Onsager's lower bound for Pt²³⁺

The platinum ion Pt²³⁺ has 55 electrons and a fixed nucleus, with H = Σᵢ(−½∇ᵢ² − 78/rᵢ) + W (continuum, nonrelativistic, atomic units), where W sums 1/rᵢⱼ over 1485 pairs. Bound its lowest energy E by replacing W with a one-electron potential.

Bounds are rounded outwards (lower ones down, upper ones up). Gaps and percentages come from the printed numbers.

The Hartree–Fock determinant [Kr] 4d¹⁰ 4f⁹ ⁶H° gives E ≤ −17111. Its repulsion, 5179, is a spherical Hartree energy of 5487 less X = 308 for exchange and self-interaction. Dropping W leaves hydrogenic shells with 2, 8, 18 and 27 electrons, so E ≥ −78²(2/2 + 8/8 + 18/18 + 27/32) ≥ −23386.

Smear each electron into a unit cloud ∝ exp(−|x − xᵢ|²/s²). By Newton's theorem two clouds repel by at most 1/rᵢⱼ, and the 55 clouds minus any screening charge σ have positive Coulomb energy, a square that we drop. If σ is a sum of Gaussians with charges q and radii a,

W ≥ Σᵢu(rᵢ) − D,  u(r) = Σq erf(r/√(a² + s²))/r − 1/(√(2π)s),  D = ΣΣqq′/√(π(a² + a′²)).

The electrons are now independent, so E is at least the sum of the 55 lowest levels of −½∇² − 78/r + u, less D. One Gaussian, with q = 46.2, a = 0.18 and s = 0.053, makes u = 46.2 erf(r/√0.035209)/r − 1/(0.053√(2π)) and D = 46.2²/(0.18√(2π)) ≤ 4730.66. Sturm counts bound the levels from below, per electron: 1s² −2773.00, 2s² −507.11, 2p⁶ −502.49, 3s² −137.39, 3p⁶ −130.85, 3d¹⁰ −116.10, 4s² −61.25, 4p⁶ −58.03, 4d¹⁰ −51.30, 4f⁹ −40.80, so E ≥ −13146.92 − 4730.66 ≥ −17878.

Mean radii run from 0.019 to 0.45, so let each electron take, at each r, the allowed s that makes u largest. Each row refits the parameters (the first four rows start from the later ones), and its gap is measured from −17111.

Gaussians in σ | total charge | allowed widths | E ≥ | gap | gap/X | seconds
1 | 46.2 | 0.053 | −17878 | 767 | 2.49 | 1
3 | 55 | 0.045 | −17651 | 540 | 1.75 | 1
4 | 54.7 | 0.027, 0.082 | −17486 | 375 | 1.22 | 2
4 | 54.96 | 0.022, 0.049, 0.12 | −17443 | 332 | 1.08 | 1
1 | 45.6 | all | −17732 | 621 | 2.02 | 0.8
2 | 53.6 | all | −17432 | 321 | 1.04 | 1
3 | 54.5 | all | −17406 | 295 | 0.958 | 3
4 | 54.7 | all | −17404 | 293 | 0.951 | 4

Of the first row's gap, more Gaussians alone remove 30%, free widths alone 19%, and both 62%.

With the single width 0.045, (q, a) = (5.9, 0.056), (16.8, 0.13), (32.3, 0.37) gives D ≤ 5165.12 and, per electron, the lower bounds 1s² −2726.68, 2s² −483.73, 2p⁶ −473.61, 3s² −134.15, 3p⁶ −126.99, 3d¹⁰ −110.88, 4s² −50.91, 4p⁶ −47.62, 4d¹⁰ −40.94, 4f⁹ −31.88, so E ≥ −12485.38 − 5165.12 ≥ −17651.

The last row's (q, a) = (1.7, 0.019), (6.1, 0.054), (15.9, 0.14), (31, 0.37) gives D ≤ 5378.86 (the unrounded sum of self-energies near 60.7, 275, 720, 1036 and cross terms near 204, 216, 161, 729, 571, 1406). At a few radii, with one term for each Gaussian and the smeared electron's self-energy last, adding the terms as rounded:

r | best s | u(r) | screened charge 78 − ru
0.01 | 0.013 | 78 + 123 + 127 + 94 − 31 = 391 | 74.1
0.02 | 0.015 | 64 + 118 + 127 + 94 − 27 = 376 | 70.5
0.05 | 0.024 | 33.3 + 93.8 + 121.3 + 93.8 − 16.6 = 325.6 | 61.7
0.1 | 0.039 | 17.0 + 58.9 + 106.4 + 91.8 − 10.2 = 263.9 | 51.6
0.2 | 0.065 | 8.5 + 30.5 + 74.2 + 85.0 − 6.1 = 192.1 | 39.6
0.5 | 0.15 | 3.40 + 12.20 + 31.78 + 57.25 − 2.66 = 101.97 | 27.0
1 | 0.38 | 1.70 + 6.10 + 15.89 + 30.76 − 1.05 = 53.40 | 24.6

Its lowest levels, beside those of the bare nucleus:

subshell | electrons | −78²/2n² | level ≥ | running sum
1s | 2 | −3042 | −2665.34 | −5330.68
2s | 2 | −761 | −469.11 | −6268.90
2p | 6 | −761 | −453.30 | −8988.70
3s | 2 | −338 | −129.97 | −9248.64
3p | 6 | −338 | −122.29 | −9982.38
3d | 10 | −338 | −107.65 | −11058.88
4s | 2 | −190 | −46.28 | −11151.44
4p | 6 | −190 | −42.86 | −11408.60
4d | 10 | −190 | −36.48 | −11773.40
4f | 9 | −190 | −27.88 | −12024.32

So E ≥ −12024.32 − 5378.86 ≥ −17404, and the gap of 293 is 1.7% of the upper bound's size and 5.7% of the repulsion. Deleting each Gaussian in turn, without refitting, costs 60, 345, 941 and 1152.

Evaluating each step in the determinant splits the gap (uncertified):

source | first row | last row
smearing | 327 | 128
square: clouds about their spherical mean | 216 | 161
square: that mean minus σ | 192 | 1
the rest: orbital relaxation, mesh and rounding | 32 | 3

The hole energy, u minus the potential of σ, stands in for exchange. Per electron:

orbital | ⟨r⟩ | s there | exchange | hole energy | ratio
1s | 0.019 | 0.015 | −27.3 | −41.4 | 1.5
2s | 0.082 | 0.034 | −11.3 | −19.5 | 1.7
2p | 0.069 | 0.030 | −11.2 | −21.7 | 1.9
3s | 0.21 | 0.068 | −5.60 | −10.2 | 1.8
3p | 0.20 | 0.065 | −5.47 | −10.7 | 2.0
3d | 0.17 | 0.057 | −5.31 | −11.3 | 2.1
4s | 0.44 | 0.13 | −2.89 | −5.29 | 1.8
4p | 0.45 | 0.13 | −2.73 | −5.32 | 1.9
4d | 0.45 | 0.13 | −2.44 | −5.26 | 2.2
4f | 0.44 | 0.13 | −2.22 | −5.06 | 2.3

Summed over the determinant's electrons, hole energies overshoot exchange by 28, 79, 100 and 74 in shells n = 1, 2, 3 and 4. The gap is 11 times the 4f orbital's binding energy, 26.5, far too coarse for ionization energies.